Sums of squares for the gap of a 6-state chain with a matrix-product ground state

On an infinite chain with the states |0⟩, |1⟩, |2⟩, |3⟩, |4⟩, |5⟩, Ω has amplitudes ⋯A(s₁)A(s₂)⋯, where
A(0) = [[0,0,0], [0,1,0], [0,0,1]]
A(1) = [[0,0,0], [0,0,0], [0,1,0]]
A(2) = [[0,1,0], [0,0,−1], [0,0,0]]
A(3) = [[0,1,0], [0,0,0], [0,0,0]]
A(4) = [[1,0,0], [0,0,0], [0,0,0]]
A(5) = [[0,0,0], [1,0,0], [0,1,0]]
In H = Σhᵢ, each h projects 2 adjacent sites on the kernel of their density matrix in Ω. Bound the bulk gap Δ.

All bounds are rounded outwards (lower ones down, upper ones up). The percentage width comes from the printed bounds.

The entries of A(s₁)A(s₂) give the 2-site states that occur in Ω:
(1,1): |25⟩ + |35⟩ + |44⟩
(1,2): |20⟩ + |30⟩ + |42⟩ + |43⟩
(1,3): −|22⟩ − |32⟩
(2,1): |05⟩ + |54⟩
(2,2): |00⟩ − |21⟩ − |25⟩ + |52⟩ + |53⟩
(2,3): −|02⟩ − |20⟩
(3,1): |15⟩ + |55⟩
(3,2): |01⟩ + |05⟩ + |10⟩ + |50⟩
(3,3): |00⟩ − |12⟩ − |52⟩
They span 9 of 36 dimensions. Products of length 2 span all 3×3 matrices and 3 sites have exactly 9 zero-energy states. So on any longer stretch those differ only by their end indices, and Ω is the infinite chain's only one. The range of h, split into the parts P that it does not mix, is the orthogonal complement, spanned by these orthogonal vectors (squared norms in brackets):
P₁: φ₁ = |03⟩ (1); φ₂ = |04⟩ (1); φ₃ = |11⟩ (1); φ₄ = |13⟩ (1); φ₅ = |14⟩ (1); φ₆ = |23⟩ (1); φ₇ = |24⟩ (1); φ₈ = |31⟩ (1); φ₉ = |33⟩ (1); φ₁₀ = |34⟩ (1); φ₁₁ = |40⟩ (1); φ₁₂ = |41⟩ (1); φ₁₃ = |45⟩ (1); φ₁₄ = |51⟩ (1)
P₂: φ₁₅ = |21⟩ + |53⟩ (2); φ₁₆ = |35⟩ − |44⟩ (2); φ₁₇ = |00⟩ + |21⟩ + |52⟩ − |53⟩ (4); φ₁₈ = |00⟩ + 2|12⟩ − |52⟩ (6); φ₁₉ = |00⟩ − |21⟩ + 4|25⟩ − 2|35⟩ − 2|44⟩ + |52⟩ + |53⟩ (28)
P₃: φ₂₀ = |01⟩ − |10⟩ (2); φ₂₁ = |05⟩ − |50⟩ − |54⟩ (3); φ₂₂ = 3|01⟩ − 2|05⟩ + 3|10⟩ − 4|50⟩ + 2|54⟩ (42)
P₄: φ₂₃ = |30⟩ − |42⟩ (2); φ₂₄ = |02⟩ − |20⟩ + |43⟩ (3); φ₂₅ = 2|02⟩ − 2|20⟩ + 3|30⟩ + 3|42⟩ − 4|43⟩ (42)
P₅: φ₂₆ = |15⟩ − |55⟩ (2)
P₆: φ₂₇ = |22⟩ − |32⟩ (2)

The transfer map E(X) = ΣA(s)XA(s)ᵀ is [[1,2,0], [1,1,1], [0,2,1]] on X₁₁,X₂₂,X₃₃, [[0,−1], [1,1]] on X₁₂,X₂₃ (likewise transposed) and 0 on X₁₃ (likewise transposed). From (x + 1)x²(x − 1)(x − 3)(x² − x + 1)² = 0 its top eigenvalue is λ = 3, with left eigenvector L = diag(1, 2, 1) and right R = diag(1, 1, 1). The next in modulus is 1, so the correlation length is 0.910.

Upper bound. Superpose, with phases zˣ = e^(ikx), the states in which site x has B in place of A, where B(0) = 2e₃₂, B(1) = 0, B(2) = −4e₂₂, B(3) = −e₂₂, B(4) = −e₂₁, B(5) = −e₃₁ in matrix units eᵢⱼ. A term of H feels only the copies with B under it, and each φ with N ≠ 0 contributes:
φ | N = ⟨φ|BA + zAB⟩ | tr(N†LNR)/‖φ‖²
φ₁ | −ze₂₂ | 2
φ₂ | −ze₂₁ | 2
φ₄ | −ze₃₂ | 1
φ₅ | −ze₃₁ | 1
φ₆ | −ze₁₂ | 1
φ₇ | −ze₁₁ | 1
φ₉ | −ze₁₂ | 1
φ₁₀ | −ze₁₁ | 1
φ₁₅ | (−1−z)e₃₂ | 1 + cos k
φ₁₇ | (2−z)e₃₂ | 5/4 − cos k
φ₁₈ | (3−2z)e₃₂ | 13/6 − 2 cos k
φ₁₉ | (−12+4z)e₂₁ − 3ze₃₂ | 47/4 − (48/7) cos k
φ₂₁ | 3e₃₁ | 3
φ₂₂ | −6e₃₁ | 6/7
φ₂₄ | (3−2z)e₂₂ − 2e₃₃ | 10 − 8 cos k
φ₂₅ | (6−4z)e₂₂ − 4e₃₃ | 20/7 − (16/7) cos k
φ₂₇ | 3e₂₃ | 9
The sum 2179/42 − (134/7) cos k, over λ²tr(LR) = 36, is the energy per site: 1777/1512 at k = π/3. Copies 0,1,2,3 sites apart overlap by 41/12, 4/9, −49/108, −65/324, and the Fourier sum of all overlaps is the squared norm per site, 1487/312. So Δ ≤ 0.247. The single mode Σₓe^(ikx)(Oₓ − ⟨O⟩)Ω with O = |2⟩⟨0| and k = 0 gives 155/261. Optimizing B on 1, 2 sites (45, 270 parameters, 0.2 s) gives Δ ≤ 0.235, 0.213 at k = 13π/48.

Lower bounds. Let εₘ be the least nonzero level of m consecutive terms with open ends. Terms more than 1 apart commute, so their products are ≥ 0, and ‖h‖ ≤ 1. Squaring the block and adding its translates, as Knabe did, then gives Δ ≥ (mεₘ − 1)/(m − 1), which no length below makes positive. More flexibly, a semidefinite program makes Σᵢⱼhᵢhⱼ/(m − |i − j|) − γΣhᵢ/m + Y⊗1 − 1⊗Y ≥ 0 on the block, where Y acts on the excited states of m − 1 terms, within each class of strings that they connect. Over all translates Y cancels and only distant products are missing, so H² ≥ γH and Δ ≥ γ.
m | largest matrix | εₘ ≥ | unknowns in Y | γ | seconds
2 | 46 | 0.1607 | 43 | fails (≈ −0.33) | 0.09
3 | 263 | 0.1563 | 2395 | 0.144 | 14

What mattered at m = 3. Each version of that inequality is limited by a worst block state (uncertified), whose products at distance 0, 1, … add up to about the best γ, in units of its energy. With Y = 0 it has 23.5, 53.0, 23.5% of its energy on successive terms (averaged over degenerate states), whereas Y forces equal shares.
version | % of its energy in the leading parts of h | products by distance | γ
Y = 0 | P₂: 32, P₁: 31, P₆: 22, P₃: 9, the rest: 6 | 1.000, −1.255, 0.064 | none
no products beyond distance 1 | P₂: 61, P₁: 14, P₆: 9, P₄: 8, the rest: 8 | 1.000, −1.108 | none
full | P₂: 37, P₁: 24, P₃: 15, P₄: 13, the rest: 11 | 1.000, −0.932, 0.077 | 0.144
The best trial state puts 30, 26, 16, 14, 3, 11% of its energy in P₁, P₂, P₃, P₄, P₅, P₆ (averaged over 2 degenerate ones).

So 0.144 ≤ Δ ≤ 0.213, a width of 32% of the upper bound. A ring of 5 sites has gap 0.218 (uncertified), but these bounds are for the infinite chain.